Six impenetrable particles of unequal masses

Point particles of masses 1, 1, 3, 1, 3 and 3 keep that order in a hard box of length 1. H = −Σ(1/mᵢ)∂ᵢ², and ψ vanishes at every contact, so this is a billiard in a 6-simplex. Bound its ground energy E, in units of π².

Bounds are rounded outwards (lower ones down, upper ones up). Percentages come from the printed bounds.

Equal masses m are free fermions with E = 91/m, and adding mass lowers E, so 91/3 ≤ E ≤ 91.

Let s₀, …, s₆ be the gaps. Their product φ is positive, and its local energy Hφ/φ, whose minimum is a lower bound (Barta), is 2/(s₀s₁) + 2/(s₁s₂) + 2/(3s₂s₃) + 2/(s₃s₄) + 2/(3s₄s₅) + 2/(3s₅s₆). Apply AM–GM with the weights (8, 7, 3, 8, 3, 6)/35. The resulting monomial is least at s = (8, 15, 10, 11, 11, 9, 6)/70, so π²E ≥ 8×35³/(6⁶·7⁷·8²⁴·9¹⁵·10¹⁰·11²²·15¹⁵·18⁶)^(1/35), or E ≥ 35.54.

Dropping the kinetic energy of every (k + 1)-th particle turns it into a wall that may stand anywhere. A block between walls costs e/length², and by Hölder the blocks together cost at least (Σ∛e)³. Unequal blocks are triangles and tetrahedra, certified by finite elements. Their e and all cube roots are rounded down.

k | frozen particles | blocks' masses and e | cost
1 | 1, 3, 5 | (1) 1; (1) 1; (3) 1/3 | (1 + 1 + 0.693)³ ≥ 19.53
1 | 2, 4, 6 | (1) 1; (3) 1/3; (3) 1/3 | (1 + 0.693 + 0.693)³ ≥ 13.58
2 | 1, 4 | (1, 3) 3.111; (3, 3) 5/3 | (1.459 + 1.185)³ ≥ 18.48
2 | 2, 5 | (1) 1; (3, 1) 3.111; (3) 1/3 | (1 + 1.459 + 0.693)³ ≥ 31.31
2 | 3, 6 | (1, 1) 5; (1, 3) 3.111 | (1.709 + 1.459)³ ≥ 31.79
3 | 1, 5 | (1, 3, 1) 10.83; (3) 1/3 | (2.212 + 0.693)³ ≥ 24.51
3 | 2, 6 | (1) 1; (3, 1, 3) 7.028 | (1 + 1.915)³ ≥ 24.76
3 | 3 | (1, 1) 5; (1, 3, 3) 7.330 | (1.709 + 1.942)³ ≥ 48.66
3 | 4 | (1, 1, 3) 10.12; (3, 3) 5/3 | (2.163 + 1.185)³ ≥ 37.52

Each particle moves in k of its k + 1 rows, so E ≥ 19.53 + 13.58 ≥ 33.11, E ≥ (18.48 + 31.31 + 31.79)/2 ≥ 40.79 and E ≥ (24.51 + 24.76 + 48.66 + 37.52)/3 ≥ 45.15. From above, try Πsᵃ, with a power a for each gap.

gap | adjacent Σ1/m | a | Σ(1/m)/(2a − 1) | mean s
s₀ | 1 | 3/2 | 1/2 | 4/27 = 0.148
s₁ | 1 + 1 = 2 | 7/4 | 4/5 | 4.5/27 = 0.167
s₂ | 1 + 1/3 = 4/3 | 3/2 | 2/3 | 4/27 = 0.148
s₃ | 1/3 + 1 = 4/3 | 3/2 | 2/3 | 4/27 = 0.148
s₄ | 1 + 1/3 = 4/3 | 3/2 | 2/3 | 4/27 = 0.148
s₅ | 1/3 + 1/3 = 2/3 | 5/4 | 4/9 | 3.5/27 = 0.130
s₆ | 1/3 | 1 | 1/3 | 3/27 = 0.111

With Σ(2a + 1) = 27 and the fourth column's sum, Dirichlet's integral gives π²E ≤ 26×25×(367/90)/4. A polynomial factor improves on it:

degree | terms | E ≤ | excess over 48.66 | time
0 | 1 | 67.14 | 38% | 7 ms
1 | 7 | 66.26 | 36% | 8 ms
2 | 28 | 61.35 | 26% | 10 ms
3 | 84 | 59.94 | 23% | 20 ms

So 48.66 ≤ E ≤ 59.94, where the lower bound is the cost of freezing particle 3, since each row is a bound by itself. The last trial state has the mean gaps (0.140, 0.177, 0.155, 0.154, 0.153, 0.122, 0.099).